Self-gravitating matter in 2D: 10 fermions (6 up, 4 down)

In the 2D continuum, with ħ = G = m = 1, 10 fermions (6 up, 4 down) have H = Σ pᵢ²/2 − Σ 1/rᵢⱼ, with 45 pairs. Bound the lowest energy E at zero total momentum.

Final and intermediate bounds are rounded outwards (lower ones down, upper ones up). Gaps come from the printed bounds.

1. Pairs. Since Σ pᵢ² = Σ (pᵢ − pⱼ)²/10, H is 1/5 of a sum over pairs of −∇² − 5/r, whose lowest even and odd levels are −25 and −25/9. Ignoring the Pauli principle, E ≥ −9·25 = −225.
The swaps of internal states sum to at least the total content (column − row) of the Young diagram with rows 6, 4, which is 15 + 2 = 17. So on average at least 31 pairs are odd in space, and E ≥ −(1/5)(14·25 + 31·(25/9)) = −785/9 ≥ −87.23.

2. Each particle as a nucleus. Following Lévy-Leblond, H = Σᵢ Σⱼ (pⱼ²/18 − 1/(2rᵢⱼ)) over j ≠ i. For each i the other 9 are independent fermions with levels −9/(8n²), where n = 1/2, 3/2, 5/2, … has 1, 3, 5, … orbitals.
For six choices of i they fill the shells as 2, 6, 1, and Σ 1/n² = 2/(1/4) + 6/(9/4) + 1/(25/4) = 812/75.
For four choices of i they fill the shells as 2, 5, 2, and Σ 1/n² = 2/(1/4) + 5/(9/4) + 2/(25/4) = 2372/225.
So E ≥ −(9/8)·(6·(812/75) + 4·(2372/225)) = −120.52.

3. A determinant. Fill the unit oscillator's orbitals, labelled by right and left circular quanta: (0,0) (1,0) (0,1) (2,0) (1,1) (0,2) for spin up; (0,0) (1,0) (0,1) (1,1) for spin down. The pair distribution follows from the form factors ⟨a|e^(ik·r)|b⟩, quoted without e^(−x/2), where x = k²/2. Each mode contributes the Laguerre polynomial Lₙ(y) on the diagonal, and the squared modulus (m!/n!)y^(n−m)[Lₘ^(n−m)(y)]² between m < n quanta, with y = x/2.
The diagonal form factors sum to 10 − 6x + 3x²/4, whose square is 100 − 120x + 51x² − 9x³ + 9x⁴/16.
Exchange removes the sum of all squared moduli, 6 + 4x² − x³ + x⁴/4 (spin up) and 4 + x² + x⁴/16 (spin down).
Halving the rest, Σ⟨e^(ik·rᵢⱼ)⟩ = (45 − 60x + 23x² − 4x³ + x⁴/8)e^(−x). By Fourier transformation, xʲe^(−x) adds to ⟨rˢ⟩ the Gaussian's value times (−s/2)(1 − s/2)…(j − 1 − s/2).
In Σ⟨1/rᵢⱼ⟩ the powers of x count as 1, 1/2, 3/4, 15/8, … times √(π/2), which gives (45 − 30 + 69/4 − 15/2 + 105/128)·√(π/2) ≥ 32.047.
No particle can lose a quantum, so the centre of mass is in its ground state, and the relative motion has the oscillator energy 12 + 9 = 21, half of it kinetic.
The best dilation gives E ≤ −32.047²/42 ≤ −24.45. Jensen's inequality with Σ⟨rᵢⱼ²⟩ = 210 would have given only −45³/(210·42) ≤ −10.33.

Result: −87.23 ≤ E ≤ −24.45. Relative to the trial state's total binding, 24.45, the gaps are 820% (pairs), 257% (even and odd pairs) and 393% (Lévy-Leblond). As bosons in one Gaussian, the 10 would reach −(45·√(π/2))²/18 ≤ −176.71, so the Pauli principle costs at least 89.48.

Second case. With ħ = G = m = 1, 10 fermions (5 up, 5 down) have H = Σ pᵢ²/2 − Σ 1/rᵢⱼ, with 45 pairs.

1. Pairs. Since Σ pᵢ² = Σ (pᵢ − pⱼ)²/10, H is 1/5 of a sum over pairs of −∇² − 5/r, whose lowest even and odd levels are −25 and −25/9. Ignoring the Pauli principle, E ≥ −9·25 = −225.
The swaps of internal states sum to at least the total content (column − row) of the Young diagram with rows 5, 5, which is 10 + 5 = 15. So on average at least 30 pairs are odd in space, and E ≥ −(1/5)(15·25 + 30·(25/9)) = −275/3 ≥ −91.67.

2. Each particle as a nucleus. Following Lévy-Leblond, H = Σᵢ Σⱼ (pⱼ²/18 − 1/(2rᵢⱼ)) over j ≠ i. For each i the other 9 are independent fermions with levels −9/(8n²), where n = 1/2, 3/2, 5/2, … has 1, 3, 5, … orbitals.
For ten choices of i they fill the shells as 2, 6, 1, and Σ 1/n² = 2/(1/4) + 6/(9/4) + 1/(25/4) = 812/75.
So E ≥ −(9/8)·(10·(812/75)) = −121.8.

3. A determinant. Fill the unit oscillator's orbitals, labelled by right and left circular quanta: (0,0) (1,0) (0,1) (2,0) (1,1) for both spins. The squared form factors between different orbitals are x/2 for (0,0)(1,0), (0,0)(0,1); x²/8 for (0,0)(2,0); x²/4 for (0,0)(1,1), (1,0)(0,1); x − x²/2 + x³/16 for (1,0)(2,0); x/2 − x²/2 + x³/8 for (1,0)(1,1), (0,1)(1,1); x³/16 for (0,1)(2,0); x²/2 − x³/4 + x⁴/32 for (2,0)(1,1).
The diagonal form factors sum to 10 − 6x + 3x²/4, whose square is 100 − 120x + 51x² − 9x³ + 9x⁴/16.
Exchange removes the sum of all squared moduli, 5 + 5x²/2 − x³/2 + 9x⁴/64 (each spin).
Halving the rest, Σ⟨e^(ik·rᵢⱼ)⟩ = (45 − 60x + 23x² − 4x³ + 9x⁴/64)e^(−x).
In Σ⟨1/rᵢⱼ⟩ the powers of x count as 1, 1/2, 3/4, 15/8, … times √(π/2), which gives (45 − 30 + 69/4 − 15/2 + 945/1024)·√(π/2) ≥ 32.176.
No particle can lose a quantum, so the centre of mass is in its ground state, and the relative motion has the oscillator energy 12 + 9 = 21, half of it kinetic.
The best dilation gives E ≤ −32.176²/42 ≤ −24.64. Jensen's inequality with Σ⟨rᵢⱼ²⟩ = 210 would have given only −45³/(210·42) ≤ −10.33.

Result: −91.67 ≤ E ≤ −24.64. Relative to the trial state's total binding, 24.64, the gaps are 813% (pairs), 272% (even and odd pairs) and 394% (Lévy-Leblond). As bosons in one Gaussian, the 10 would reach −(45·√(π/2))²/18 ≤ −176.71, so the Pauli principle costs at least 85.04.

Third case. With ħ = G = m = 1, 10 fermions with 4, 3 and 3 in three internal states have H = Σ pᵢ²/2 − Σ 1/rᵢⱼ, with 45 pairs.

1. Pairs. Since Σ pᵢ² = Σ (pᵢ − pⱼ)²/10, H is 1/5 of a sum over pairs of −∇² − 5/r, whose lowest even and odd levels are −25 and −25/9. Ignoring the Pauli principle, E ≥ −9·25 = −225.
The swaps of internal states sum to at least the total content (column − row) of the Young diagram with rows 4, 3, 3, which is 6 + 0 − 3 = 3. So on average at least 24 pairs are odd in space, and E ≥ −(1/5)(21·25 + 24·(25/9)) = −355/3 ≥ −118.34.

2. Each particle as a nucleus. Following Lévy-Leblond, H = Σᵢ Σⱼ (pⱼ²/18 − 1/(2rᵢⱼ)) over j ≠ i. For each i the other 9 are independent fermions with levels −9/(8n²), where n = 1/2, 3/2, 5/2, … has 1, 3, 5, … orbitals.
For ten choices of i they fill the shells as 3, 6, and Σ 1/n² = 3/(1/4) + 6/(9/4) = 44/3.
So E ≥ −(9/8)·(10·(44/3)) = −165.

3. A determinant. Fill the unit oscillator's orbitals, labelled by right and left circular quanta: (0,0) (1,0) (0,1) (1,1) for one internal state; (0,0) (1,0) (0,1) for two internal states. The squared form factors between different orbitals are x/2 for (0,0)(1,0), (0,0)(0,1); x²/4 for (0,0)(1,1), (1,0)(0,1); x/2 − x²/2 + x³/8 for (1,0)(1,1), (0,1)(1,1).
The diagonal form factors sum to 10 − 4x + x²/4, whose square is 100 − 80x + 21x² − 2x³ + x⁴/16.
Exchange removes the sum of all squared moduli, 4 + x² + x⁴/16 (one internal state) and 3 + x² (each of two internal states).
Halving the rest, Σ⟨e^(ik·rᵢⱼ)⟩ = (45 − 40x + 9x² − x³)e^(−x).
In Σ⟨1/rᵢⱼ⟩ the powers of x count as 1, 1/2, 3/4, 15/8 times √(π/2), which gives (45 − 20 + 27/4 − 15/8)·√(π/2) ≥ 37.442.
No particle can lose a quantum, so the centre of mass is in its ground state, and the relative motion has the oscillator energy 8 + 9 = 17, half of it kinetic.
The best dilation gives E ≤ −37.442²/34 ≤ −41.23. Jensen's inequality with Σ⟨rᵢⱼ²⟩ = 170 would have given only −45³/(170·34) ≤ −15.76.

Result: −118.34 ≤ E ≤ −41.23. Relative to the trial state's total binding, 41.23, the gaps are 446% (pairs), 187% (even and odd pairs) and 300% (Lévy-Leblond). As bosons in one Gaussian, the 10 would reach −(45·√(π/2))²/18 ≤ −176.71, so the Pauli principle costs at least 58.37.